The Ising ferromagnet in a field on the sodalite net, from its Lee–Yang zeros

The infinite sodalite net has sites A to F in each cell (r₁,r₂,r₃). The bonds are A–B, A–C, A–D(1,0,0), A–E(0,0,−1), B–C(0,1,0), B–D, B–F(0,0,−1), C–E, C–F(1,0,0), D–E(0,1,0), D–F, E–F and their translates, where a bare letter means cell 0. Relative to all spins up, each bond of unlike spins has weight u = e^(−2βJ) = 3/5, and each down spin z = e^(−2βh) = 1/2. Bound p = lim (ln Z)/N per site.

Bounds are rounded outwards (lower ones down, upper ones up), and the table's gaps come from the printed numbers.

By Lee and Yang all zeros lie at z = e^(iθ), so p is the mean of g(x) = ½ ln(1/4 + (1/2)x) over x = 2 − 2cos θ in [0, 4], and g's derivatives alternate in sign. The cluster expansion p = Σ bₖzᵏ gives cₖ = ⟨cos kθ⟩ = −k bₖ, and then ⟨x⟩ = 2 − 2c₁, ⟨x²⟩ = 6 − 8c₁ + 2c₂, and so on.

A cell has six sites of coordination 4, twelve bonds, no triangles and three four-rings. Expanding the density of down spins on Weitz's tree of self-avoiding walks gives:
b₁ = u⁴, so c₁ = −81/625
b₂ = 2u⁶ − (5/2)u⁸, so c₂ ≈ −0.1026
b₃ = 6u⁸ − 16u¹⁰ + (31/3)u¹², so c₃ ≈ −0.07957
b₄ = (1/2)u⁸ + 20u¹⁰ − 88u¹² + 120u¹⁴ − (211/4)u¹⁶, so c₄ ≈ −0.06772
b₅ = 4u¹⁰ + 67u¹² − 456u¹⁴ + 990u¹⁶ − 908u¹⁸ + (1516/5)u²⁰, so c₅ ≈ −0.05425
b₆ = (80/3)u¹² + 200u¹⁴ − 2249u¹⁶ + (21064/3)u¹⁸ − 10100u²⁰ + 6982u²² − (11287/6)u²⁴, so c₆ ≈ −0.04264
The next cₖ are about −0.0329, −0.0247, −0.0169, −0.0104, −0.00449.

For k = 0, 1, …, the moments mₖ = ⟨xᵏ⟩ begin 1, 1412/625, 533712/78125, then about 22.8154, 79.9049, 287.713. The means of (4 − x)xᵏ begin 1088/625, 172288/78125, then about 4.51063, 11.3568, 31.9063. These means, and the rules and series below, use the unrounded cₖ.

A Gauss, Radau or Lobatto rule replaces the spectrum by a few weighted nodes with the same moments up to order K, fixing none, one or both ends of x's range as nodes. The others are the roots of a polynomial that is orthogonal under the weight which vanishes at those ends. The rule integrates a Hermite interpolant of g, whose remainder has one sign, so rules with a node at 0 give lower bounds and the others upper bounds.
K = 1: Lobatto gives (272/625) g(0) + (353/625) g(4) ≈ −0.302 + 0.229, so p ≥ −0.073.
   Gauss gives g(1412/625), so p ≤ 0.161.
K = 2: Radau gives 0.2529 g(0) + 0.7471 g(3.024) ≈ −0.1753 + 0.2116, so p ≥ 0.036.
   Radau gives 0.6369 g(1.267) + (659/1815) g(4) ≈ −0.039 + 0.147, so p ≤ 0.108.
K = 3: Lobatto gives 0.16565 g(0) + 0.5516 g(2.045) + 0.2827 g(4) ≈ −0.1148 + 0.0665 + 0.1146, so p ≥ 0.066.
   Gauss, from the roots of x² − 4.273x + 2.822, gives 0.4535 g(0.8164) + 0.5465 g(3.457) ≈ −0.0948 + 0.1864, so p ≤ 0.092.
K = 4: Radau, from the roots of x² − 5.0579x + 5.1954, gives 0.1155 g(0) + 0.43201 g(1.4334) + 0.4525 g(3.624) ≈ −0.0801 − 0.0073 + 0.1637, so p ≥ 0.0763.
   Radau, from the roots of x² − 3.28649x + 1.57228, gives 0.34482 g(0.58118) + 0.43401 g(2.7053) + 0.22117 g(4) ≈ −0.10605 + 0.10235 + 0.08968, so p ≤ 0.0860.

Gaps are relative to the last row's midpoint, p ≈ 0.0825, and K = 9 is skipped.
K | p ≥ | p ≤ | gap/p
5 | 0.0800 | 0.0839 | 4.7%
6 | 0.0814 | 0.0831 | 2.1%
7 | 0.08208 | 0.08275 | 0.81%
8 | 0.08232 | 0.08261 | 0.35%
10 | 0.082472 | 0.082527 | 0.067%
11 | 0.082492 | 0.082516 | 0.029%
These rules and 11 exact moments took 2 s. Up to K = 1 the lower rules don't beat the trivial p ≥ 0. The cluster expansion begins with about 0.06480 + 0.01283 + 0.003316 + 0.001058 ≈ 0.08200. Over a range of z, K = 8 gives:
z | p ≥ | p ≤
1/10 | 0.013501 | 0.013502
1/4 | 0.036100 | 0.036102
1/2 | 0.08232 | 0.08261
3/4 | 0.1414 | 0.1496
9/10 | 0.172 | 0.208

The magnetization is M = ⟨(3/4)/(1/4 + (1/2)x)⟩. That function's derivatives have the opposite signs, so the K = 11 rules swap sides and give 0.78502 ≤ M ≤ 0.78557. Using only |cₖ| ≤ 1 beyond order 11 would leave a gap of 7.6×10⁻⁵ in p, 3.2 times the one in the row K = 11.